A one-dimensional cluster A₄B with contact forces

The real line holds four bosons A of mass 1 and one particle B of mass 5. H = Σpᵢ²/2mᵢ + Σgᵢⱼδ(xᵢ − xⱼ) over ten pairs (ħ = 1), where g(AA) = −3 and g(AB) = −2. Is A₄B stable, and where is the bottom E of its spectrum?

Decimal bounds, including those on the margin of stability, are rounded outwards (lower ones down, upper ones up). Percentages come from the printed bounds.

A pair of reduced mass μ has the cusp exp(−κ|x|), with κ = −μg: κ(AA) = 3 × 1/2 = 3/2 and κ(AB) = 2 × 5/6 = 5/3. So A₂ is bound at −½ × 3/2 × 3 = −9/4 and AB is bound at −½ × 5/3 × 2 = −5/3.

Hall–Post: the internal kinetic energy is the sum of the pairs' relative ones with weights (mᵢ + mⱼ)/9, and each weight divides that pair's energy. That gives E ≥ −6 × (9/4)/(2/9) − 4 × (5/3)/(2/3) = −283/4 = −70.7500.

Barta: E is at least the least Hψ/ψ of any positive ψ. The product ψ of the ten cusps cancels every δ, and decays in each gap at the rate a = Σκ of the pairs spanning it. With vᵢ = −∂ᵢ ln ψ/mᵢ, the three orderings up to reflection have
ordering | a | v | Hψ/ψ = −Σ½mv² | probability
AAAAB | 37/6, 28/3, 19/2, 20/3 | −37/6, −19/6, −1/6, 17/6, 4/3 | −1369/72 − 361/72 − 1/72 − 289/72 − 40/9 = −65/2 | 518/1363
AAABA | 37/6, 28/3, 19/2, 37/6 | −37/6, −19/6, −1/6, 2/3, 37/6 | −1369/72 − 361/72 − 1/72 − 10/9 − 1369/72 = −265/6 | 560/1363
AABAA | 37/6, 28/3, 28/3, 37/6 | −37/6, −19/6, 0, 19/6, 37/6 | −1369/72 − 361/72 − 361/72 − 1369/72 = −865/18 | 285/1363
The least value, in AABAA, proves E ≥ −865/18 ≥ −48.0556. The probabilities go as 1/Πa, halved for AABAA with no separate mirror image, and averaging gives E ≤ −7055/174 ≤ −40.5459.

The v need not be a gradient. Squaring ∂ᵢ + mᵢvᵢ proves E ≥ −max Σ½mv² whenever the separation speeds of two neighbours, before and after their exchange, add up to at least −2g: 6 for AA and 4 for AB. The optimum rounds to this, with v reversed and negated in mirror images.
ordering | v | Σ½mv²
AAAAB | −6.79, −3.79, −0.79, 2.21, 1.83 | 41.36045
AAABA | −6.29, −3.29, −0.29, 0.92, 5.3 | 41.39715
AABAA | −5.79, −2.79, 0, 2.79, 5.79 | 41.3082
In AAABA, for instance, AA has 2 × 3 = 6, AB has 1.21 + 2.79 = 4 with AABAA and BA has 4.38 − 0.38 = 4 with AAAAB. Hence E ≥ −41.39715.

For an upper bound, let the rate in a gap depend freely on the two groups that it separates: a = 6 for A–A₃B, 8.1 for B–A₄, 9.4 for A₂–A₂B and 10 for AB–A₃.
ordering | probability, rounded to sum to 1 | v | Σ½mv² | contacts Σga
AAAAB | 0.3259 | −6, −3.4, −0.6, 1.9, 1.62 | 32.33 | −18 − 28.2 − 30 − 16.2 = −92.4
AAABA | 0.4400 | −6, −3.4, −0.6, 0.8, 6 | 43.56 | −18 − 28.2 − 20 − 12 = −78.2
AABAA | 0.2341 | −6, −3.4, 0, 3.4, 6 | 47.56 | −18 − 18.8 − 18.8 − 18 = −73.6
The unrounded entries give E ≤ −40.9170, and sums of 3, 8 and 24 such functions, with identical particles told apart and then symmetrized, give −41.0650, −41.1187 and −41.1457 (10 s).

Against E ≤ −41.1457, relative gaps are 72% for Hall–Post, 17% for Barta and 0.53% for the unrounded v, whose bound is −41.3636 (6 ms). Uncertified, the optimum's multipliers (and the trial state) give probability 0.464 (0.450) to AAABA, 0.269 (0.299) to AAAAB and 0.267 (0.251) to AABAA, while ⟨δ⟩ is 3.03 (3.01) for AA and 3.52 (3.51) for AB.

The same bound on the fragments gives thresholds of −45/2 for B + A₄, at least −20.0960 for A + A₃B, −32/3 for AB + A₃ and at least −9.8647 for A₂ + A₂B. So A₄B is stable, by at least 18.6457 and at most 18.8636, against B + A₄.